The saturation field of the Kondo lattice model on the lattice of corner-sharing octahedra

Spin-½ electrons move on an infinite three-dimensional lattice with sites A, B and C in each cell. Each site i also has a localized spin ½, labelled i′. Each cell's bonds, with the far end's cell offset in brackets, are A–B, A–C, B–C, A–B(1,0,0), A–C(1,0,0), B–A(0,1,0), B–C(0,1,0), C–A(0,0,1), C–B(0,0,1), A–C(1,0,−1), A–B(1,−1,0), B–C(0,1,−1). Each site has eight bonds.

  H = −Σ_bonds t T_ij + Σ_sites J_K S_i·S_i′,

with T_ij = Σ_σ (c†_iσ c_jσ + h.c.), n_i = n_i↑ + n_i↓ and S_i the spin at i. Here t = 1 and J_K = 1.5. There is n = 1 electron per site. A field adds −ω times the total Sᶻ. What is the least ω = ω_c at which the state with all spins up is a ground state?

Bounds are rounded outwards (lower ones down, upper ones up), and Lanczos's values of Δ up. Percentages come from the printed bounds.

A lower bound on ω_c. The polarized state cannot hop, and is an eigenstate of H with energy 0.375 per site. If one flipped spin changes H by Δ, a dilute gas of them wins for ω < −Δ. Apply −S⁻_B + S⁻_C, summed over the cells R with phase exp(ik·R) at k = (0, 0, 0). Lanczos's recursion from this state has the diagonal elements −0.75, −0.75, −0.75, −0.75, −0.75 and squared couplings 24.5625, 5376/131, 77971/2751, ≈44.486. Numbers marked ≈ are rounded from exact fractions, which the later steps use. Two vectors give Δ = −0.75 − √(0 + 24.5625) ≤ −5.7060, and further ones −8.8494, −10.0145 and −10.9240.
A larger basis has every configuration, up to translation, that H reaches in a few steps from a flip within one site. With 120 of them, the lowest Δ is about −9.497 at k = (0, 0, 0), −9.492 at (0, 0, π/2), −9.488 at (0, 0, π), −9.011 at (0, π, π/2), −8.062 at (0, π, π), −8.000 at (2π/3, 2π/3, 2π/3) and −6.832 at (π, π, π). At k = (0, 0, 0) the proved bounds are:
steps | configurations | ω_c is at least
1 | 30 | 6.7813
2 | 120 | 9.4974
3 | 324 | 10.9382
4 | 702 | 11.5574
The flip can also fall apart. A hole at k = (0, 0, 0) changes H by at most −4.3750, and a distant down electron at k = (0, 0, 0) by at most −8.3750, so ω_c ≥ 12.75, which is better.

An upper bound. Spread the terms of one cell of H − ωSᶻ − μ Σ n_i over equivalent places in a cluster operator h. The whole is then a positive sum of symmetric copies of h, so if all spins up is lowest in each, it is an exact ground state. The table has the least ω for which this was proved, with each type of term's total shared equally and with the shares optimized. All sites are equivalent. Sites are named by position, so B100 is site B of cell (1,0,0).
row | sites | bonds | equal weights | optimized | excess over 12.75 | seconds
(a) | A000 B000 | 1 | 16.768 | 16.768 | 32% | <0.1
(b) | A000 B000 C000 | 3 | 12.766 | 12.766 | 0.13% | 0.1
(c) | A011 B101 C110 A111 | 5 | 13.954 | 12.762 | 0.094% | 0.6

Row (a), with sites numbered from 1 as listed, has bonds 12. At ω = 16.77 and μ = 0, take
  h = −12 T_12 + 4.5(S_1·S_1′ + S_2·S_2′)/2 − 50.31(Sᶻ_1 + Sᶻ_2)/2 − 50.31(Sᶻ_1′ + Sᶻ_2′)/2.
All spins up has −49.185. With Sᶻ lower by ½, 1, 3/2, … the lowest levels exceed that by about 0.02, 0.004, 23.44, 25.10, 48.60, 50.31, 75.48, 100.62. So ω_c ≤ 16.77. The table's 16.768 has a separate certificate, not shown, with less rounded coefficients.

Row (b) has bonds 12 13 23. At ω = 12.77 and μ = −1.992, take
  h = −12(T_12 + T_13 + T_23)/3 + 4.5(S_1·S_1′ + S_2·S_2′ + S_3·S_3′)/3 + 5.976(n_1 + n_2 + n_3)/3 − 38.31(Sᶻ_1 + Sᶻ_2 + Sᶻ_3)/3 − 38.31(Sᶻ_1′ + Sᶻ_2′ + Sᶻ_3′)/3.
All spins up has −31.209. The levels exceed that by about 0.002, 0.004, 0.007, 11.49, 12.74, 23.94, 25.51, 37.03, 38.32, 51.08, 63.85, 76.62. So ω_c ≤ 12.77. The table's 12.766 has a separate certificate.

Result: 12.75 ≤ ω_c ≤ 12.762. So no larger complex can lie more than 0.012 per flip below the best of the trial states. The upper bound comes from row (c), by a separate certificate that is not shown.